Ising model on the stuffed honeycomb lattice, with J₁, J₁′, J₂′, J₃, J₃′ and J₄

The infinite stuffed honeycomb lattice consists of the integer points (x, y), of type A where x − y is divisible by 3 and B elsewhere, with metric R² = x² + xy + y². Each site has a spin σ = ±1, and H = Σ J σᵢσⱼ, counting each pair once, with couplings labelled by symmetry class.

class | R² | example | pairs per site
1 | 1 | (0,0) to (1,0), A–B | 2
1′ | 1 | (1,0) to (0,1), B–B | 1
2′ | 3 | (0,0) to (1,1), A–A | 1
3 | 4 | (0,0) to (2,0), A–B | 2
3′ | 4 | (−1,0) to (1,0), B–B | 1
4 | 7 | (0,0) to (2,1), A–B | 4

Bound the ground-state energy per site, E₀, for (J₁, J₁′, J₂′, J₃, J₃′, J₄) = (3, −3, 2, 1, 1, −1) and (−5, −3, 1, 1, 1, 1).

With spatial averages C = ⟨σᵢσⱼ⟩, the energy per site is E = 2J₁C₁ + J₁′C₁′ + J₂′C₂′ + 2J₃C₃ + J₃′C₃′ + 4J₄C₄. An inequality that holds in every state of a small cluster can be averaged over all the cluster's symmetry images. That makes it a linear constraint on these moments in any configuration, periodic or not. Below, a, b, c, … are the values on a cluster's sites, in order, and brackets give the classes of their pairs. Each step adds a constraint that the last optimum violates, and minimizes E again. The steps were picked from a wider search, with the final certificate known.

For (3, −3, 2, 1, 1, −1), E = 6C₁ − 3C₁′ + 2C₂′ + 2C₃ + C₃′ − 4C₄. Term by term, E ≥ −18 at the moments (C₁, C₁′, C₂′, C₃, C₃′, C₄) = (−1, 1, −1, −1, −1, 1).
On the triangle a (0,0), b (2,0), c (2,1) [bc in class 1′; ab in 3; ac in 4], ⟨(a+b−c)²⟩ = 3 − 2C₁′ + 2C₃ − 2C₄ ≥ 1, as the sum is odd, so L₁ = 1 − C₁′ + C₃ − C₄ ≥ 0. It was −2 at the last optimum; now linear programming gives E ≥ −14 at (−1, 1, −1, 1, −1, 1).
On the triangle a (0,0), b (1,0), c (1,1) [ab, bc in 1; ac in 2′], (a+b+c)² ≥ 1 gives L₂ = 1 + 2C₁ + C₂′ ≥ 0. It was −2; now E ≥ −10 at (−1, 1, 1, 1, −1, 1).
On (−1,0), (0,0), (1,0) [ab, bc in 1; ac in 3′], (a+b+c)² ≥ 1 gives L₃ = 1 + 2C₁ + C₃′ ≥ 0. It was −2; now E ≥ −8 at (−1, 1, 1, 1, 1, 1).
On (0,0), (1,0), (2,0) [ab in 1; bc in 1′; ac in 3], (a+b−c)² ≥ 1 gives L₄ = 1 + C₁ − C₁′ − C₃ ≥ 0. It was −2; now E ≥ −15/2 at (0, 1/2, −1, 1/2, −1, 1).
On (0,0), (2,1), (−1,2) [ac in 2′; ab, bc in 4], (a−b+c)² ≥ 1 gives L₅ = 1 + C₂′ − 2C₄ ≥ 0. It was −2; now E ≥ −7 at (−1, 0, 1, 0, 1, 1).
On (−1,0), (0,0), (1,1) [ab in 1; bc in 2′; ac in 4], (a+b−c)² ≥ 1 gives L₆ = 1 + C₁ − C₂′ − C₄ ≥ 0. It was −2; now E ≥ −13/2 at (−1/2, 1/2, 0, 0, 0, 1/2).
On a (1,−1), b (1,0), c (3,0), d (0,1), e (2,1), f (0,2) [ce in 1; ab, bd, df in 1′; ad, be, bf, ef in a further class 2, with R² = 3; bc in 3; de in 3′; ac, cd, cf in 4; ae, af in a further class 4′, with R² = 7], ⟨(b+2c+e−a−d−f)²⟩ = 9 + 4C₁ − 2C₁′ + 4C₃ − 2C₃′ − 12C₄ ≥ 1, so L₇ = 4 + 2C₁ − C₁′ + 2C₃ − C₃′ − 6C₄ ≥ 0. It was −1/2; now E ≥ −58/9 at (−4/9, 5/9, −1/9, 0, −1/9, 4/9).
On a (1,−1), b (0,0), c (1,0), d (2,0), e (2,1), f (−1,2), g (0,2) [ab, bc, fg in 1; ac, cd, de in 1′; ad, ce, cg, eg in 2; bf in 2′; bd, bg, cf in 3; dg in 3′; af, be, df, ef in 4; ae, ag in 4′], ⟨(b+2c+2f+g−a−d−e)²⟩ = 13 + 6C₁ − 6C₁′ + 4C₂′ + 8C₃ − 2C₃′ − 14C₄ ≥ 1, so L₈ = 6 + 3C₁ − 3C₁′ + 2C₂′ + 4C₃ − C₃′ − 7C₄ ≥ 0. It was −2/9; now E ≥ −32/5 at (−2/5, 3/5, −1/5, 0, −1/5, 2/5).
On a (1,−2), b (0,−1), c (0,0), d (1,0), e (2,0) [ab, bc, cd in 1; de in 1′; bd in 2; ac in 2′; ad, ce in 3; ae in 4; be in 4′], ⟨(a+b+c+d−e)²⟩ = 5 + 6C₁ − 2C₁′ + 2C₂′ − 2C₄ + 2C₂ − 2C₄′ ≥ 1, so 2 + 3C₁ − C₁′ + C₂′ − C₄ + C₂ − C₄′ ≥ 0. On a (0,−1), b (1,0), c (2,0), d (1,1), e (−1,2) [bd, cd in 1; bc in 1′; ab in 2; de in 2′; be in 3; ad, ae, ce in 4; ac in 4′], ⟨(b+d+e−a−c)²⟩ = 5 − 2C₁′ + 2C₂′ + 2C₃ − 6C₄ − 2C₂ + 2C₄′ ≥ 1, so 2 − C₁′ + C₂′ + C₃ − 3C₄ − C₂ + C₄′ ≥ 0. Adding these two cancels C₂ and C₄′ and leaves L₉ = 4 + 3C₁ − 2C₁′ + 2C₂′ + C₃ − 4C₄ ≥ 0. It was −2/5; now E ≥ −56/9 at (−5/9, 5/9, 1/9, −1/9, 1/9, 1/3).
The certificate is E + 56/9 = (5/3)L₁ + L₂ + (19/18)L₃ + (5/18)L₄ + (1/18)L₇ + (1/2)L₉, in which no term is negative. From above, a search of periodic cells suggests σ = −1 only at (0,0), (1,0), (2,0), (0,1), (2,1), (0,2), (1,2), (2,2), (1,4), with periods (3,−3), (3,3) (18-site cell). Per cell 28 of 36, 4 of 18, 8 of 18, 20 of 36, 8 of 18 and 24 of 72 pairs are antiparallel, which matches the optimum, so E₀ = −56/9.
Relative to the ordering energy (a uniformly random configuration’s energy minus this one’s), 56/9, the gap went 189%, 125%, 61%, 29%, 21%, 13%, 4.5%, 3.6%, 2.9%, 0, and dropping one constraint reopens it to 11% (L₁), 29% (L₂), 18% (L₃), 2.9% (L₄) or 2.9% (L₉). Dropping just L₇ costs nothing. For general couplings the multipliers are (J₁ − 2J₁′ − J₂′ + 5J₃ − J₃′ + 6J₄)/3 on L₁, J₁ + J₃ − J₃′ + 2J₄ on L₂, (5J₁ + 2J₁′ − 5J₂′ + J₃ + 13J₃′ − 6J₄)/18 on L₃, (7J₁ − 8J₁′ − 7J₂′ − 13J₃ − 7J₃′ + 6J₄)/18 on L₄, (5J₁ + 2J₁′ − 5J₂′ + J₃ − 5J₃′ − 6J₄)/18 on L₇ and (J₂′ + J₃′ − J₁ − J₃ − 2J₄)/2 on L₉. Varying J₂′ alone, the proof holds for 1 ≤ J₂′ ≤ 11/5.

For (−5, −3, 1, 1, 1, 1), E = −10C₁ − 3C₁′ + C₂′ + 2C₃ + C₃′ + 4C₄. With L₁ to L₉, E ≥ −21 at (1, 1, −1, −1, −1, −1).
On the sites of L₄, (a−b+c)² ≥ 1 gives L₁₀ = 1 − C₁ − C₁′ + C₃ ≥ 0. It was −2; now E ≥ −17 at (1, 1, −1, 1, −1, −1).
On the sites of L₃, (a−b+c)² ≥ 1 gives L₁₁ = 1 − 2C₁ + C₃′ ≥ 0. It was −2; now E ≥ −15 at (1, 1, −1, 1, 1, −1).
On (0,0), (0,1), (2,1) [ab in 1; bc in 3′; ac in 4], (a−b+c)² ≥ 1 gives L₁₂ = 1 − C₁ − C₃′ + C₄ ≥ 0. It was −2; now E ≥ −11 at (1/3, 1, −1, 1/3, −1/3, −1).
On the sites of L₅, (a+b+c)² ≥ 1 gives L₁₃ = 1 + C₂′ + 2C₄ ≥ 0. It was −2; now E ≥ −9 at (2/3, 1, −1, 2/3, 1/3, 0).
On the sites of L₁, (a−b+c)² ≥ 1 gives L₁₄ = 1 − C₁′ − C₃ + C₄ ≥ 0. It was −2/3; now E ≥ −26/3 at (2/3, 2/3, −1, 1/3, 1/3, 0).
On the sites of L₂, (a−b+c)² ≥ 1 gives L₁₅ = 1 − 2C₁ + C₂′ ≥ 0. It was −4/3; now E ≥ −17/2 at (1/2, 1/2, 0, 0, 0, −1/2).
On the sites of L₇, ⟨(a−b+2c+d−e+f)²⟩ = 9 − 4C₁ − 2C₁′ − 4C₃ − 2C₃′ + 12C₄ ≥ 1, so L₁₆ = 4 − 2C₁ − C₁′ − 2C₃ − C₃′ + 6C₄ ≥ 0. It was −1/2; now E ≥ −25/3 at (1/2, 1/3, 0, −1/6, 0, −1/2).
On a (1,0), b (3,0), c (0,1), d (1,1), e (2,2) [ad, cd in 1; ac in 1′; bd, be, de in 2′; ab in 3; ae, bc, ce in 4], ⟨(a+b+c−d+e)²⟩ = 5 − 4C₁ + 2C₁′ − 2C₂′ + 2C₃ + 6C₄ ≥ 1, so L₁₇ = 2 − 2C₁ + C₁′ − C₂′ + C₃ + 3C₄ ≥ 0. It was −1/3; now E ≥ −173/21 at (11/21, 3/7, 1/21, −1/21, 1/21, −3/7).
On (0,0), (1,0), (2,1) [ab in 1; bc in 2; ac in 4], (a−b+c)² ≥ 1 gives 1 − C₁ + C₄ − C₂ ≥ 0. On (3,0), (0,1), (1,3) [ab, ac in 4; bc in 4′], (a+b+c)² ≥ 1 gives 1 + 2C₄ + C₄′ ≥ 0. On a (1,−2), b (0,−1), c (0,0), d (1,0), e (2,0) [ab, bc, cd in 1; de in 1′; bd in 2; ac in 2′; ad, ce in 3; ae in 4; be in 4′], ⟨(a−b+c−d+e)²⟩ = 5 − 6C₁ − 2C₁′ + 2C₂′ + 2C₄ + 2C₂ − 2C₄′ ≥ 1, so 2 − 3C₁ − C₁′ + C₂′ + C₄ + C₂ − C₄′ ≥ 0. Adding these three cancels C₂ and C₄′ and leaves L₁₈ = 4 − 4C₁ − C₁′ + C₂′ + 4C₄ ≥ 0. It was −4/21; now E ≥ −73/9 at (5/9, 5/9, 1/9, 1/9, 1/9, −1/3).
The certificate is E + 73/9 = (19/9)L₁₀ + (16/9)L₁₁ + (7/9)L₁₂ + (1/9)L₁₄ + (2/9)L₁₅ + (7/9)L₁₈. Take σ = −1 only where x + y ≡ 0, 1, 2 mod 6 (18-site cell). Per cell 8 of 36, 4 of 18, 8 of 18, 16 of 36, 8 of 18 and 48 of 72 pairs are antiparallel, which matches the optimum, so E₀ = −73/9.
Relative to the ordering energy, 73/9, the gap went 159%, 110%, 85%, 36%, 11%, 6.8%, 4.8%, 2.7%, 1.6%, 0, and dropping one constraint reopens it to 22% (L₁₀), 29% (L₁₁), 1.6% (L₁₂), 3.4% (L₁₅) or 1.6% (L₁₈). Dropping just L₁₄ costs nothing. The simpler choice of σ = +1 only where x − y ≡ 0, 1, 2, 3 mod 9 (9-site cell) has moments (1/3, 5/9, 1/9, −1/9, −1/3, −5/9), so the certificate's nonzero terms are L₁₂ = 4/9 and L₁₅ = 4/9, and it lies (7/9)·(4/9) + (2/9)·(4/9) = 4/9 above the lower bound.

The searches whose results were kept took 0.1 s, with candidate clusters and inequalities already listed.